# Squares built from the electrons' equations of motion: 5 electrons in 4 orbitals of O=CH···H···SiH₃ with H1 1.50 Å from C and 1.58 Å from Si

The reacting complex O=CH···H···SiH₃, with H1 1.50 Å from C and 1.58 Å from Si, in a straight line. Bond lengths in Å: C–O 1.19. We keep 5 electrons in 4 atom-centred combinations of ROHF/cc-pVDZ orbitals of the doublet, and freeze the other 28. They are 1 = sp(C), 2 = p(O), 3 = s(H1), 4 = sp(Si). Only the Coulomb integrals (pp|qq) are kept, and the mean field of the others is included in h.

H = Σ h_pq E_pq + ½ Σ (pq|rs) (E_pq E_rs − δ_qr E_ps), where E_pq = a†_p↑ a_q↑ + a†_p↓ a_q↓. It is defined by these rounded integrals, in units of 5 millihartree, with h_pq = h_qp and (pq|rs) = (qp|rs) = (rs|pq). Any others are zero.
h11 = −381, h22 = −394, h33 = −355, h44 = −241, h12 = −29, h13 = −45, h14 = 5, h23 = 6, h24 = −3, h34 = −55
(11|11) = 136, (11|22) = 71, (11|33) = 82, (11|44) = 44, (22|22) = 153, (22|33) = 45, (22|44) = 31, (33|33) = 168, (33|44) = 79, (44|44) = 91

Proved bounds are rounded outwards, and the gaps between them come from the printed numbers. Means, estimates and other approximate numbers below are rounded one at a time, so a list of them can miss its exact total in the last digit, and one that shows as zero may just be small. The bounds and gains that are used to compare choices come from unrounded coefficients, so a proof with rounded ones can differ from them. Choices that are combined are tuned again together, so their gains do not simply add.

The aim is to bound the lowest energy E of 5 electrons from below, with one pair of squares for each spin orbital. Write a1 = a_1↑, s1↓ = 2 a†_1↓ a_1↓ − 1, z1 = E_11 − 1, T12 = E_12 + E_21 and |A|² = A†A. In these terms,
H = −1019 − 116 z1 − 170.5 z2 − 65 z3 − 41.5 z4 − 29 T12 − 45 T13 + 5 T14 + 6 T23 − 3 T24 − 55 T34 + 68 z1² + 76.5 z2² + 84 z3² + 45.5 z4² + 71 z1 z2 + 82 z1 z3 + 44 z1 z4 + 45 z2 z3 + 31 z2 z4 + 79 z3 z4

## A trial state

For an upper bound use a Gutzwiller state ψ. Start from the determinant with these molecular orbitals, given as unnormalized combinations of orbitals 1 to 4:
two electrons in each of (7, 20, −1, −2) and (13, −1, 20, 17)
one up electron in (20, −9, −2, −14)
Expand it in occupations of the original orbitals, and multiply each term by g_p for every doubly occupied p, with g = (0.75, 0.7, 0.9, 0.7).
Summing exactly over its determinants gives, after rounding,
⟨z⟩ ≈ (0.18, 0.85, 0.06, −0.08), with the variances (0.26, 0.13, 0.42, 0.36)
⟨T12⟩ ≈ 0.70, ⟨T13⟩ ≈ 0.97, ⟨T14⟩ ≈ −0.05, ⟨T23⟩ ≈ −0.32, ⟨T24⟩ ≈ −0.10, ⟨T34⟩ ≈ 1.66
and E ≤ −1236.41.

## The squares

The commutator [a_p, H] is a sum of hops h_pq a_q, plus a_p times the potential of the other electrons. Take an operator of that form, with adjustable coefficients:
B_p = (φ_p + Δ_p s_p↓) a_p + Σ f_pq a_q, with φ_p = v_p + Σ Λ_pq z_q, and both sums over q ≠ p.
If B_p were exactly [a_p, H − μN], and removing an electron from p and adding one to it each cost a sharp energy w, measured from the chemical potential μ, then w a_p + B_p and w a_p† − B_p† would both annihilate the ground state. Scaling w and B_p together only changes the weight of their squares, so our w needn't be that energy. So let G_p be (|w a_p + B_p|² + |w a_p† − B_p†|²)/4w, plus the same with the spins exchanged. Its terms with six fermion operators cancel, and expanding gives
G_p = w/2 + ½ Σ f_pq (1 − Λ_pq/2w) T_pq + Δ_p (2 z_p² − 1) + (1 + Δ_p/w) φ_p z_p + (Σ f_pq² + Δ_p² + φ_p²)/2w ≥ 0.
We allow an f_pq only where h_pq isn't zero. Then f_pq + f_qp ≈ 2 h_pq would pay for a whole hop, though it is usually best to pay for only part. Each Δ_p takes 2 Δ_p z_p² out of the repulsion, and the constant is least when w² ≈ Σ f_pq² + Δ_p² + v_p². Whatever hopping is left over can still be bounded by filling levels, and whatever repulsion is left over can be dropped, so long as it stays positive.

## Using only each orbital's own repulsion

Begin with every Λ = 0. For charges that add up to zero, the repulsion is at least about 22.67 Σ z², so equal Δ could be at most about 11.3. Tuning all the coefficients numerically, and keeping the best of five attempts after rounding, gives
w1 = 2, B1 = (−0.9 + 1.4 s1↓) a1 − 0.8 a2 − 1.1 a3 + 0.2 a4
w2 = 35.8, B2 = (−44.9 + 26.3 s2↓) a2 − 15.1 a1 + 6.3 a3 + 3.6 a4
w3 = 104.1, B3 = (−3.3 + 19.3 s3↓) a3 − 57.5 a1 + 18.2 a2 − 82.6 a4
w4 = 2, B4 = (s4↓) a4 + 0.2 a1 + 0.2 a2 − 1.6 a3

Expanded and rounded, without the terms that round to zero, these give
G1 ≈ 0.8 − 1.5 z1 − 0.4 T12 − 0.6 T13 + 0.1 T14 + 2.8 z1²
G2 ≈ 33.3 − 77.9 z2 − 7.6 T12 + 3.2 T23 + 1.8 T24 + 52.6 z2²
G3 ≈ 84.8 − 3.9 z3 − 28.8 T13 + 9.1 T23 − 41.3 T34 + 38.6 z3²
G4 ≈ 0.9 + 0.1 T14 + 0.1 T24 − 0.8 T34 + 2 z4²

What the unrounded G leave is
H − Σ G ≈ −1138.8 − 114.5 z1 − 92.6 z2 − 61.1 z3 − 41.5 z4 − 21.1 T12 − 15.7 T13 + 4.8 T14 − 6.3 T23 − 4.9 T24 − 12.9 T34 + 65.2 z1² + 23.9 z2² + 45.4 z3² + 43.5 z4² + 71 z1 z2 + 82 z1 z3 + 44 z1 z4 + 45 z2 z3 + 31 z2 z4 + 79 z3 z4
Exact elimination shows that its quadratic part W(z), before rounding, is nonnegative for charges that add up to zero, so we can drop the square W(z − m), with the tuned centre m = (0.31, 0.69, −0.06, 0.06), which has the same sum as z. With the unrounded coefficients, that leaves a constant of at least −1093.32 and a matrix of terms in the E_pq whose eigenvalues, rounded down, are −59.08, −15.84, −15.81 and 13.59. Filling the lowest gives E ≥ −1093.32 − 2·59.08 − 2·15.84 − 15.81 = −1258.97.

The lower bound is at most 22.56 below the upper bound. Evaluating each nonnegative part in ψ shows where that slack lies.

| part | slack |
| --- | --- |
| G1 | 0.50 |
| G2 | 5.55 |
| G3 | 1.34 |
| G4 | 0.30 |
| the dropped square W(z − m) | 12.65 |
| the one-electron part, above its minimum | 2.21 |
| rounding of the total and of the rows above | 0.01 |

## Adding the other orbitals' charges

The Δ are limited by the patterns of charges on which W nearly vanishes, and it is smallest on about (−0.6, 0.4, 1.0, −0.8). These squares make each charge fluctuate, but say nothing about how different charges are correlated, so the bound acts as if they fluctuated together in the cheapest way. A term Λ_pq lets G_p limit the covariance of z_p and z_q, so it should help most where the covariance that the bound assumes is furthest from that in ψ. The table has every pair. The last column is the gain from allowing that pair's two Λ (computed, allowing several squares for each orbital, and not proved).

| pair | covariance that the bound assumes | in ψ | gain |
| --- | --- | --- | --- |
| 1–2 | −0.10 | −0.10 | 1.56 |
| 1–3 | −0.24 | −0.11 | 2.94 |
| 1–4 | 0.19 | −0.06 | 3.27 |
| 2–3 | 0.16 | −0.02 | 3.17 |
| 2–4 | −0.12 | −0.02 | 1.96 |
| 3–4 | −0.32 | −0.29 | 2.19 |

A pair can help with others though not alone, so we start from all those in the table, and leave out each in turn, smallest gain first, if 90% of their combined gain remains. With several squares still allowed, all the pairs in the table would together gain about 5.12, and 1–3 and 1–4 alone give 4.96 of that. Tuning again as before, with just one G for each orbital, gives
w1 = 8, B1 = (−3.4 + 4.4 s1↓ − 13 z3 − 17.9 z4) a1 − 3.3 a2 − 7.8 a3 + 1.6 a4
w2 = 42.9, B2 = (−55.3 + 31.7 s2↓) a2 − 17.6 a1 + 7.3 a3 + 3.7 a4
w3 = 101.6, B3 = (−5 + 20.7 s3↓ + 10.2 z1) a3 − 51.5 a1 + 17.4 a2 − 81.9 a4
w4 = 6.5, B4 = (0.9 + 3.7 s4↓ − 2.6 z1) a4 + 0.8 a1 + 0.6 a2 − 5.2 a3

Expanded and rounded, without the terms that round to zero, these give
G1 ≈ 6.2 − 5.3 z1 + 5.5 z3 + 7.6 z4 − 1.7 T12 − 7.1 T13 + 1.7 T14 + 8.8 z1² + 10.6 z3² + 20 z4² − 20.2 z1 z3 − 27.7 z1 z4 + 29.1 z3 z4
G2 ≈ 41.5 − 96.2 z2 − 8.8 T12 + 3.7 T23 + 1.9 T24 + 63.4 z2²
G3 ≈ 79.9 − 0.5 z1 − 6 z3 − 24.5 T13 + 8.7 T23 − 41 T34 + 0.5 z1² + 41.4 z3² + 12.3 z1 z3
G4 ≈ 2.8 − 0.4 z1 + 1.4 z4 + 0.5 T14 + 0.3 T24 − 2.6 T34 + 0.5 z1² + 7.4 z4² − 4.1 z1 z4

What the unrounded G leave is
H − Σ G ≈ −1149.4 − 109.9 z1 − 74.3 z2 − 64.5 z3 − 50.5 z4 − 18.6 T12 − 13.5 T13 + 2.8 T14 − 6.4 T23 − 5.2 T24 − 11.5 T34 + 58.2 z1² + 13.1 z2² + 32 z3² + 18.1 z4² + 71 z1 z2 + 89.9 z1 z3 + 75.8 z1 z4 + 45 z2 z3 + 31 z2 z4 + 49.9 z3 z4
Exact elimination shows that its quadratic part W(z), before rounding, is nonnegative for charges that add up to zero, so we can drop the square W(z − m), with the tuned centre m = (0.44, 0.52, −0.22, 0.26), which has the same sum as z. With the unrounded coefficients, that leaves a constant of at least −1120.93 and a matrix of terms in the E_pq whose eigenvalues, rounded down, are −50.17, −10.88, −10.86 and 13.46. Filling the lowest gives E ≥ −1120.93 − 2·50.17 − 2·10.88 − 10.86 = −1253.89.

The lower bound is at most 17.48 below the upper bound. Evaluating each nonnegative part in ψ shows where that slack lies.

| part | slack |
| --- | --- |
| G1 | 6.80 |
| G2 | 6.36 |
| G3 | 1.13 |
| G4 | 1.43 |
| the dropped square W(z − m) | 0.19 |
| the one-electron part, above its minimum | 1.57 |

## Result

So −1253.89 ≤ E ≤ −1236.41 is proved for this Hamiltonian. The window is 17.48 wide (about 87 millihartree). Diagonalizing in floating point gives E ≈ −1237.15, which isn't part of the proof.

# The same method for H₈⁻ as a straight chain with spacing 1.75 Å

H₈⁻, as a straight chain with spacing 1.75 Å. We keep all 9 electrons, in 8 atom-centred combinations of ROHF/cc-pVDZ orbitals of the doublet. They are 1 = s(H1), 2 = s(H2), 3 = s(H3), 4 = s(H4), 5 = s(H5), 6 = s(H6), 7 = s(H7), 8 = s(H8). Only the Coulomb integrals (pp|qq) are kept, and the mean field of the others is included in h. Off-diagonal elements of h that are smaller than 20 millihartree are dropped.

H = Σ h_pq E_pq + ½ Σ (pq|rs) (E_pq E_rs − δ_qr E_ps), where E_pq = a†_p↑ a_q↑ + a†_p↓ a_q↓. It is defined by these rounded integrals, in units of 5 millihartree, with h_pq = h_qp and (pq|rs) = (qp|rs) = (rs|pq). Any others are zero.
h11 = −256, h22 = −307, h33 = −327, h44 = −336, h55 = −336, h66 = −327, h77 = −307, h88 = −256, h12 = −18, h13 = 5, h23 = −19, h34 = −18, h35 = 5, h45 = −20, h46 = 5, h56 = −18, h67 = −19, h68 = 5, h78 = −18
(11|11) = 120, (11|22) = 59, (11|33) = 31, (11|44) = 20, (11|55) = 15, (11|66) = 12, (11|77) = 10, (11|88) = 9, (22|22) = 132, (22|33) = 58, (22|44) = 30, (22|55) = 20, (22|66) = 15, (22|77) = 12, (22|88) = 10, (33|33) = 123, (33|44) = 57, (33|55) = 31, (33|66) = 20, (33|77) = 15, (33|88) = 12, (44|44) = 128, (44|55) = 60, (44|66) = 31, (44|77) = 20, (44|88) = 15, (55|55) = 128, (55|66) = 57, (55|77) = 30, (55|88) = 20, (66|66) = 123, (66|77) = 58, (66|88) = 31, (77|77) = 132, (77|88) = 59, (88|88) = 120

The aim is to bound the lowest energy E of 9 electrons from below, with one pair of squares for each spin orbital. Write a1 = a_1↑, s1↓ = 2 a†_1↓ a_1↓ − 1, z1 = E_11 − 1, T12 = E_12 + E_21 and |A|² = A†A. In these terms,
H = −1635 − 40 z1 − 37 z2 − 41.5 z3 − 39 z4 − 39 z5 − 41.5 z6 − 37 z7 − 40 z8 − 18 T12 + 5 T13 − 19 T23 − 18 T34 + 5 T35 − 20 T45 + 5 T46 − 18 T56 − 19 T67 + 5 T68 − 18 T78 + 60 z1² + 66 z2² + 61.5 z3² + 64 z4² + 64 z5² + 61.5 z6² + 66 z7² + 60 z8² + 59 z1 z2 + 31 z1 z3 + 20 z1 z4 + 15 z1 z5 + 12 z1 z6 + 10 z1 z7 + 9 z1 z8 + 58 z2 z3 + 30 z2 z4 + 20 z2 z5 + 15 z2 z6 + 12 z2 z7 + 10 z2 z8 + 57 z3 z4 + 31 z3 z5 + 20 z3 z6 + 15 z3 z7 + 12 z3 z8 + 60 z4 z5 + 31 z4 z6 + 20 z4 z7 + 15 z4 z8 + 57 z5 z6 + 30 z5 z7 + 20 z5 z8 + 58 z6 z7 + 31 z6 z8 + 59 z7 z8

## A trial state

For an upper bound use a Gutzwiller state ψ. Start from the determinant with these molecular orbitals, given as unnormalized combinations of orbitals 1 to 8:
two electrons in each of (−6, 16, 50, 46, 15, −12, −5, 5), (5, −5, −12, 15, 46, 50, 16, −6), (50, 29, 5, −7, −3, 4, 1, −1) and (−1, 1, 4, −3, −7, 5, 29, 50)
one up electron in (−27, 19, 50, −35, −35, 50, 19, −27)
Expand it in occupations of the original orbitals, and multiply each term by g_p for every doubly occupied p, with g = (0.3, 0.65, 0.5, 0.55, 0.55, 0.5, 0.65, 0.3).
Summing exactly over its determinants gives, after rounding,
⟨z⟩ ≈ (0.12, 0.04, 0.21, 0.13, 0.13, 0.21, 0.04, 0.12), with the variances (0.20, 0.26, 0.29, 0.31, 0.31, 0.29, 0.26, 0.20)
⟨T12⟩ ≈ 1.35, ⟨T13⟩ ≈ −0.36, ⟨T23⟩ ≈ 0.82, ⟨T34⟩ ≈ 1.05, ⟨T35⟩ ≈ −0.33, ⟨T45⟩ ≈ 1.19, ⟨T46⟩ ≈ −0.33, ⟨T56⟩ ≈ 1.05, ⟨T67⟩ ≈ 0.82, ⟨T68⟩ ≈ −0.36, ⟨T78⟩ ≈ 1.35
and E ≤ −1718.87.

## Using only each orbital's own repulsion

Begin with every Λ = 0. For charges that add up to zero, the repulsion is at least about 25.0 Σ z², so equal Δ could be at most about 12.5. Tuning all the coefficients numerically, and keeping the best of five attempts after rounding, gives
w1 = 21.5, B1 = (−7.9 + 15.1 s1↓) a1 − 14.3 a2 + 4.3 a3
w2 = 32.3, B2 = (−2.5 + 13.2 s2↓) a2 − 21.5 a1 − 20 a3
w3 = 28.6, B3 = (−5.7 + 11.6 s3↓) a3 + 5.7 a1 − 17.7 a2 − 17.3 a4 + 4.7 a5
w4 = 29.8, B4 = (−3.7 + 12.1 s4↓) a4 − 18.1 a3 − 19.6 a5 + 4.9 a6
w5 = 29.8, B5 = (−3.7 + 12.1 s5↓) a5 + 4.9 a3 − 19.6 a4 − 18.1 a6
w6 = 28.6, B6 = (−5.7 + 11.6 s6↓) a6 + 4.7 a4 − 17.3 a5 − 17.7 a7 + 5.7 a8
w7 = 32.3, B7 = (−2.5 + 13.2 s7↓) a7 − 20 a6 − 21.5 a8
w8 = 21.5, B8 = (−7.9 + 15.1 s8↓) a8 + 4.3 a6 − 14.3 a7

Expanded and rounded, without the terms that round to zero, these give
G1 ≈ 7.6 − 13.4 z1 − 7.2 T12 + 2.2 T13 + 30.2 z1²
G2 ≈ 19.1 − 3.5 z2 − 10.8 T12 − 10 T23 + 26.4 z2²
G3 ≈ 17.3 − 8 z3 + 2.9 T13 − 8.9 T23 − 8.7 T34 + 2.4 T35 + 23.2 z3²
G4 ≈ 17.8 − 5.2 z4 − 9.1 T34 − 9.8 T45 + 2.5 T46 + 24.2 z4²
G5 ≈ 17.8 − 5.2 z5 + 2.5 T35 − 9.8 T45 − 9.1 T56 + 24.2 z5²
G6 ≈ 17.3 − 8 z6 + 2.4 T46 − 8.7 T56 − 8.9 T67 + 2.9 T68 + 23.2 z6²
G7 ≈ 19.1 − 3.5 z7 − 10 T67 − 10.8 T78 + 26.4 z7²
G8 ≈ 7.6 − 13.4 z8 + 2.2 T68 − 7.2 T78 + 30.2 z8²

What the unrounded G leave is
H − Σ G ≈ −1758.6 − 26.6 z1 − 33.5 z2 − 33.5 z3 − 33.8 z4 − 33.8 z5 − 33.5 z6 − 33.5 z7 − 26.6 z8 − 0.1 T12 − 0.2 T23 − 0.3 T34 + 0.2 T35 − 0.4 T45 + 0.2 T46 − 0.3 T56 − 0.2 T67 − 0.1 T78 + 29.8 z1² + 39.6 z2² + 38.3 z3² + 39.8 z4² + 39.8 z5² + 38.3 z6² + 39.6 z7² + 29.8 z8² + 59 z1 z2 + 31 z1 z3 + 20 z1 z4 + 15 z1 z5 + 12 z1 z6 + 10 z1 z7 + 9 z1 z8 + 58 z2 z3 + 30 z2 z4 + 20 z2 z5 + 15 z2 z6 + 12 z2 z7 + 10 z2 z8 + 57 z3 z4 + 31 z3 z5 + 20 z3 z6 + 15 z3 z7 + 12 z3 z8 + 60 z4 z5 + 31 z4 z6 + 20 z4 z7 + 15 z4 z8 + 57 z5 z6 + 30 z5 z7 + 20 z5 z8 + 58 z6 z7 + 31 z6 z8 + 59 z7 z8
Exact elimination shows that its quadratic part W(z), before rounding, is nonnegative for charges that add up to zero, so we can drop the square W(z − m), with the tuned centre m = (0.21, 0.07, 0.13, 0.09, 0.09, 0.13, 0.07, 0.21), which has the same sum as z. With the unrounded coefficients, that leaves a constant of at least −1784.54 and a matrix of terms in the E_pq whose eigenvalues, rounded down, are 0.63, 0.74, 1.07, 1.31, 1.35, 1.5, 1.53 and 1.83. Filling the lowest gives E ≥ −1784.54 + 2·0.63 + 2·0.74 + 2·1.07 + 2·1.31 + 1.35 = −1775.69.

The lower bound is at most 56.82 below the upper bound.

| part | slack |
| --- | --- |
| G1 | 2.01 |
| G2 | 2.97 |
| G3 | 5.17 |
| G4 | 3.17 |
| G5 | 3.17 |
| G6 | 5.17 |
| G7 | 2.97 |
| G8 | 2.01 |
| the dropped square W(z − m) | 29.60 |
| the one-electron part, above its minimum | 0.59 |
| rounding of the total and of the rows above | −0.01 |

## Adding the other orbitals' charges

The Δ are limited by the patterns of charges on which W nearly vanishes, and it is smallest on about (−0.7, 1.0, −1.0, 1.0, −1.0, 1.0, −1.0, 0.7). The table has the ten pairs with the largest (pp|qq) + |h_pq|, and we try no others. The last column is the gain from allowing that pair's two Λ (computed, allowing several squares for each orbital, and not proved).

| pair | covariance that the bound assumes | in ψ | gain |
| --- | --- | --- | --- |
| 1–2 | −0.20 | −0.14 | 2.00 |
| 1–3 | 0.20 | −0.02 | 3.51 |
| 2–3 | −0.29 | −0.07 | 2.72 |
| 3–4 | −0.29 | −0.10 | 3.42 |
| 3–5 | 0.29 | −0.03 | 2.96 |
| 4–5 | −0.29 | −0.12 | 2.44 |
| 4–6 | 0.29 | −0.03 | 2.96 |
| 5–6 | −0.29 | −0.10 | 3.42 |
| 6–7 | −0.29 | −0.07 | 2.72 |
| 7–8 | −0.20 | −0.14 | 2.00 |

A pair can help with others though not alone, so we start from all those in the table, and leave out each in turn, smallest gain first, if 90% of their combined gain remains. With several squares still allowed, all the pairs in the table would together gain about 14.04, and 1–3, 3–4, 3–5, 4–5, 4–6, 5–6 and 6–7 alone give 12.71 of that. Tuning again as before, with just one G for each orbital, gives
w1 = 19.9, B1 = (−7.2 + 14.5 s1↓ − 1.4 z3) a1 − 13.1 a2 + 3.2 a3
w2 = 35, B2 = (−2.8 + 16.9 s2↓) a2 − 22.9 a1 − 20.3 a3
w3 = 30.4, B3 = (−4.9 + 16.4 s3↓ − 12.3 z1 + 8.8 z4 − 0.7 z5) a3 + 5.6 a1 − 17.7 a2 − 15.3 a4 + 4.3 a5
w4 = 46.3, B4 = (−9.9 + 26 s4↓ + 7.4 z3 + 16.1 z5 + 8.2 z6) a4 − 24.9 a3 − 23.9 a5 + 5.4 a6
w5 = 45.1, B5 = (−9.3 + 26.1 s5↓ + 4.7 z3 + 13.6 z4 + 8.9 z6) a5 + 6 a3 − 23.9 a4 − 22.9 a6
w6 = 42.3, B6 = (−12.1 + 25.1 s6↓ + 1.9 z4 + 16.7 z5 + 13.8 z7) a6 + 5.2 a4 − 19.2 a5 − 21.4 a7 + 6.6 a8
w7 = 33.9, B7 = (−2.8 + 16 s7↓ + 0.5 z6) a7 − 20.2 a6 − 21.9 a8
w8 = 22, B8 = (−8.2 + 16.1 s8↓) a8 + 3.4 a6 − 14.1 a7

Expanded and rounded, without the terms that round to zero, these give
G1 ≈ 6.6 − 12.4 z1 + 0.5 z3 − 6.6 T12 + 1.7 T13 + 29 z1² − 2.4 z1 z3
G2 ≈ 18.2 − 4.2 z2 − 11.5 T12 − 10.2 T23 + 33.8 z2²
G3 ≈ 13.4 + 2 z1 − 7.5 z3 − 1.4 z4 + 0.1 z5 + 3.4 T13 − 8.9 T23 − 6.5 T34 + 2.2 T35 + 2.5 z1² + 32.8 z3² + 1.3 z4² − 18.9 z1 z3 − 3.6 z1 z4 + 0.3 z1 z5 + 13.5 z3 z4 − 1.1 z3 z5 − 0.2 z4 z5
G4 ≈ 18.7 − 1.6 z3 − 15.5 z4 − 3.4 z5 − 1.8 z6 − 11.5 T34 − 9.9 T45 + 2.5 T46 + 0.6 z3² + 52 z4² + 2.8 z5² + 0.7 z6² + 11.6 z3 z4 + 2.6 z3 z5 + 1.3 z3 z6 + 25.1 z4 z5 + 12.8 z4 z6 + 2.9 z5 z6
G5 ≈ 17.5 − z3 − 2.8 z4 − 14.7 z5 − 1.8 z6 + 2.8 T35 − 10.1 T45 − 10.3 T56 + 0.2 z3² + 2.1 z4² + 52.2 z5² + 0.9 z6² + 1.4 z3 z4 + 7.4 z3 z5 + 0.9 z3 z6 + 21.5 z4 z5 + 2.7 z4 z6 + 14.1 z5 z6
G6 ≈ 15.8 − 0.5 z4 − 4.8 z5 − 19.3 z6 − 3.9 z7 + 2.5 T46 − 7.7 T56 − 9 T67 + 3.3 T68 + 3.3 z5² + 50.2 z6² + 2.3 z7² + 0.8 z4 z5 + 3 z4 z6 + 0.6 z4 z7 + 26.6 z5 z6 + 5.4 z5 z7 + 22 z6 z7
G7 ≈ 17.9 − 4.1 z7 − 10 T67 − 11 T78 + 32 z7² + 0.7 z6 z7
G8 ≈ 7.1 − 14.2 z8 + 1.7 T68 − 7.1 T78 + 32.2 z8²

What the unrounded G leave is
H − Σ G ≈ −1750.3 − 29.5 z1 − 32.8 z2 − 31.9 z3 − 18.8 z4 − 16.2 z5 − 18.6 z6 − 28.9 z7 − 25.8 z8 + 28.5 z1² + 32.2 z2² + 27.8 z3² + 8.6 z4² + 5.7 z5² + 9.7 z6² + 31.7 z7² + 27.8 z8² + 59 z1 z2 + 52.4 z1 z3 + 23.6 z1 z4 + 14.7 z1 z5 + 12 z1 z6 + 10 z1 z7 + 9 z1 z8 + 58 z2 z3 + 30 z2 z4 + 20 z2 z5 + 15 z2 z6 + 12 z2 z7 + 10 z2 z8 + 30.5 z3 z4 + 22.1 z3 z5 + 17.8 z3 z6 + 15 z3 z7 + 12 z3 z8 + 12.8 z4 z5 + 12.5 z4 z6 + 19.4 z4 z7 + 15 z4 z8 + 13.5 z5 z6 + 24.6 z5 z7 + 20 z5 z8 + 35.3 z6 z7 + 31 z6 z8 + 59 z7 z8
Exact elimination shows that its quadratic part W(z), before rounding, is nonnegative for charges that add up to zero, so we can drop the square W(z − m), with the tuned centre m = (0.27, 0.1, −0.03, 0, 0.37, 0.09, 0, 0.2), which has the same sum as z. With the unrounded coefficients, that leaves a constant of at least −1749.48 and a matrix of terms in the E_pq whose eigenvalues, rounded down, are −1.52, −1.5, −1.47, −1.46, −1.46, −1.44, −1.42 and −1.41. Filling the lowest gives E ≥ −1749.48 − 2·1.52 − 2·1.5 − 2·1.47 − 2·1.46 − 1.46 = −1762.84.

The lower bound is at most 43.97 below the upper bound.

| part | slack |
| --- | --- |
| G1 | 1.99 |
| G2 | 2.85 |
| G3 | 6.67 |
| G4 | 5.61 |
| G5 | 5.57 |
| G6 | 8.37 |
| G7 | 2.88 |
| G8 | 2.15 |
| the dropped square W(z − m) | 7.55 |
| the one-electron part, above its minimum | 0.32 |
| rounding of the total and of the rows above | 0.01 |

## Result

So −1762.84 ≤ E ≤ −1718.87 is proved for this Hamiltonian. The window is 43.97 wide (about 220 millihartree). Diagonalizing in floating point gives E ≈ −1722.64, which isn't part of the proof.